Borromean windows of AABB and its parts, in Gaussian wells

Particles move in the three-dimensional continuum at zero total momentum, with H = Σkᵢpᵢ² + gΣxᵢⱼ v(rᵢⱼ), p = −i∇ and v(r) = −exp(−r²). Here k = ħ²/2m is 1 for A and 1 for B, and x is 0 for AA, 1 for AB and 0.8 for BB. Like particles are bosons. For AAB, ABB and AABB, numbered as written, bound the critical g above which H has negative spectrum. Which can be bound while none of their parts is?

Bounds are rounded outwards (lower ones down, upper ones up), which can only narrow a proved window. The table's ratios come from the printed bounds, and are also rounded outwards.

Counting nodes at zero energy shows that p² + gv first binds at g₀ ∈ [2.684, 2.6841]. So a pair binds at g₀(kᵢ + kⱼ)/x, which is in [5.368, 5.369] for AB and [6.710, 6.711] for BB.
If the kinetic energy T is at least Σaᵢⱼpᵢⱼ², with each pᵢⱼ conjugate to rᵢⱼ, then H ≥ 0 for g ≤ g₀ min(a/x). The naive shares (kᵢ + kⱼ)/(number of bodies − 1) drop each pair's overall motion, and Hall and Post's (kᵢ + kⱼ)(mᵢ + mⱼ)/Σm do not. Better still, take a simplex with squared edges Dᵢⱼ, put (Dⱼₗ − Dᵢₗ)/2Dᵢⱼ of each spectator's pₗ into pᵢⱼ, match T whenever pᵢ = −pⱼ and the rest vanish, and tune D until a is nearly proportional to x. Shares and their equations are exact rationals, used unrounded, and decimals of a/x are rounded down. In the other direction, a trial state has negative energy above g = ⟨T⟩/⟨−Σxv⟩.

AAB. For AB, the naive a/x = 1 gives 2.684, and Hall and Post's 4/3 gives 3.578. Edges D₁₂ = 38 and D₁₃ = 26 give p₁₂ = (p₁ − p₂)/2 and p₁₃ = (p₁ − p₃)/2 − (3/13)p₂. Matching needs
a₁₂ + (361/338) a₁₃ = 2
(1/4) a₁₂ + (725/676) a₁₃ = 2
so T = (4/363) p₁₂² + (676/363) (p₁₃² + p₂₃²). Now a/x ≥ 1.862, and nothing binds up to 4.997. A Gaussian with ⟨r²⟩ ≈ (4.39, 3.00) has ⟨T⟩ ≤ 2.800 and ⟨Σxv⟩ ≤ −0.3849, so its energy is negative from g = 7.275.

ABB. For AB and BB, the naive a/x = (1, 5/4) gives 2.684, and Hall and Post's (4/3, 5/3) gives 3.578. Edges D₁₂ = 21 and D₂₃ = 23 give p₁₂ = (p₁ − p₂)/2 + (1/21)p₃ and p₂₃ = (p₂ − p₃)/2. Matching needs
1.2046 a₁₂ + (1/4) a₂₃ ≈ 2
0.5998 a₁₂ + a₂₃ ≈ 2
so T ≈ 1.422 (p₁₂² + p₁₃²) + 1.147 p₂₃². Now a/x ≥ (1.422, 1.433), and nothing binds up to 3.816. A Gaussian with ⟨r²⟩ ≈ (2.93, 3.19) has ⟨T⟩ ≤ 2.991 and ⟨Σxv⟩ ≤ −0.5382, so its energy is negative from g = 5.558.

AABB. For AB and BB, the naive a/x = (2/3, 5/6) gives 1.789, and Hall and Post's (1, 5/4) gives 2.684. Edges D₁₂ = 60, D₁₃ = 47 and D₃₄ = 43 give p₁₂ = (p₁ − p₂)/2, p₁₃ = (p₁ − p₃)/2 − (13/94)p₂ − (2/47)p₄ and p₃₄ = (p₃ − p₄)/2. Matching needs
a₁₂ + 1.6297 a₁₃ ≈ 2
(1/4) a₁₂ + 1.4344 a₁₃ + (1/4) a₃₄ ≈ 2
0.8370 a₁₃ + a₃₄ ≈ 2
so T ≈ 0.006920 p₁₂² + 1.223 (p₁₃² + p₁₄² + p₂₃² + p₂₄²) + 0.9763 p₃₄². Now a/x ≥ (1.222, 1.220), and nothing binds up to 3.274. A Gaussian with ⟨r²⟩ ≈ (3.88, 3.04, 2.81) has ⟨T⟩ ≤ 4.403 and ⟨Σxv⟩ ≤ −0.9230, so its energy is negative from g = 4.771.

Sums of correlated Gaussians (their number and time in brackets) give upper bounds. The last column is the critical g relative to the g at which one of the cluster's pairs first binds, so it is at most 1.
cluster | critical g ≥ | ≤, small basis | ≤, large basis | ratio
AAB | 4.997 | 5.380 (8, 0.2 s) | 5.329 (32, 1.1 s) | [0.930, 0.993]
ABB | 3.816 | 4.564 (8, 0.2 s) | 4.544 (32, 0.9 s) | [0.710, 0.847]
AABB | 3.274 | 4.067 (10, 0.3 s) | 4.057 (48, 8.0 s) | [0.609, 0.756]
AAB is bound with no bound part for 5.329 < g ≤ 5.368. ABB is bound with no bound part for 4.544 < g ≤ 5.368. AABB has negative spectrum before any pair does, but ABB is only excluded up to 3.816, so which of them binds first is undecided.